A wire network of five cells at flux 1/3 per square

· · 1 · 2
· 3 1 1 4
3 3 · · ·
3 · · · ·
5 · · · ·

Equal digits mark the unit squares of one cell, and thin wires follow the cells' outlines. With f = 1/3 flux quanta per square, bound the lowest eigenvalue λ of (−i d/ds − a)², where a is the vector potential along a wire and junctions are Kirchhoff. In a superconductor, λ sets the Little–Parks shift of Tc.

Bounds are rounded outwards (lower ones down, upper ones up). Percentages come from the printed bounds.

From the picture's lower left corner, the junctions are at A(2, 4), B(4, 4), C(5, 4), D(2, 3), E(4, 3), F(0, 1), G(1, 1). A ring of length P whose flux is δ from an integer costs at least (2πδ/P)². Share out each wire's kinetic energy among rings:

cells enclosed | wires | P | flux | level | share | share×level ≥
2 | BC BC′ | 4 | 1/3 | π²/36 | 1/2 | 0.1370
3 | AD AF DG FG | 10 | 4/3 | π²/225 | 1/2 | 0.0219
5 | FG FG′ | 4 | 1/3 | π²/36 | 1/2 | 0.1370
1, 4 | AB AD BC CE DE | 10 | 4/3 | π²/225 | 1/2 | 0.0219
2, 4 | BC′ BE CE | 6 | 2/3 | π²/81 | 1/2 | 0.0609
1, 3, 5 | AB AF BE DE DG FG′ | 18 | 8/3 | π²/729 | 1/2 | 0.0067

No wire's shares may exceed 1 in all, and each wire collects share×level from every ring through it. The phase θ is for later.

wire | cells beside it | ℓ | θ = 2πf∫x dy | share used | cost per probability
AB | 1 | 4 | −2π/3 | 1 | 0.0219 + 0.0067 = 0.0286
AD | 1, 3 | 1 | −4π/3 | 1 | 0.0219 + 0.0219 = 0.0438
AF | 3 | 5 | −2π/3 | 1 | 0.0219 + 0.0067 = 0.0286
BC | 2, 4 | 1 | 0 | 1 | 0.1370 + 0.0219 = 0.1589
BC′ | 2 | 3 | −2π/3 | 1 | 0.1370 + 0.0609 = 0.1979
BE | 1, 4 | 1 | −8π/3 | 1 | 0.0609 + 0.0067 = 0.0676
CE | 4 | 2 | −10π/3 | 1 | 0.0219 + 0.0609 = 0.0828
DE | 1 | 2 | 0 | 1 | 0.0219 + 0.0067 = 0.0286
DG | 3 | 3 | −2π | 1 | 0.0219 + 0.0067 = 0.0286
FG | 3, 5 | 1 | 0 | 1 | 0.0219 + 0.1370 = 0.1589
FG′ | 5 | 3 | 2π/3 | 1 | 0.1370 + 0.0067 = 0.1437

The cheapest wire bounds the whole, so λ ≥ 0.0286, set by AB, AF, DE and DG. From above, London's trial state has constant modulus. If its phase winds (1, 0, 1, 0, 0) times around the cells, its loop currents 2πj obey Kirchhoff's equations, with lengths as resistances and winding − flux as the source:

8j₁ − j₃ − j₄ = 1 − 1
4j₂ − j₄ = −1/3
−j₁ + 10j₃ − j₅ = 1 − 4/3
−j₁ − j₂ + 4j₄ = −1/3
−j₃ + 4j₅ = −1/3

Thus j ≈ (−0.02016, −0.11246, −0.04480, −0.11649, −0.09453), and Σj×(right side) ≈ 0.12276. Times 4π², over the total length 26, this gives λ ≤ 0.1864. The windings (1, 0, 2, 0, 0) give the next-lowest value, 0.2082.

Solving on each wire gives an exact count. The levels below k² number Σ⌊kℓ/π⌋ plus the negative pivots of the Hermitian matrix with diagonal Σ cot kℓ and off-diagonals −Σexp(iθ)/sin kℓ.

Here every kℓ is below π, so only the pivots count.

k | pivots, A to G | count
0.3194 | 3.30, 6.72, 3.92, 1.80, 1.36, 1.39, 0.024 | 0
0.3195 | 3.30, 6.72, 3.92, 1.80, 1.36, 1.38, −0.00027 | 1

The count gives 0.102016 ≤ λ ≤ 0.102081. The rings reach 28% of that upper bound, and London's exceeds it by 83%.

The three methods at this and other fields:

flux f | rings' bound, best shares | λ | London's bound | windings
1/12 | 0.0258 | 0.0480 to 0.0481 | 0.0489 | (0, 0, 0, 0, 0)
1/6 | 0.0363 | 0.0719 to 0.0720 | 0.0967 | (1, 0, 1, 0, 0)
1/4 | 0.0181 | 0.0613 to 0.0614 | 0.0928 | (1, 0, 1, 0, 0)
1/3 | 0.0301 | 0.102016 to 0.102081 | 0.187 | (1, 0, 1, 0, 0)
5/12 | 0.0287 | 0.107 to 0.108 | 0.235 | (1, 0, 2, 1, 0)
1/2 | 0.0593 | 0.106 to 0.107 | 0.280 | (2, 1, 2, 0, 0)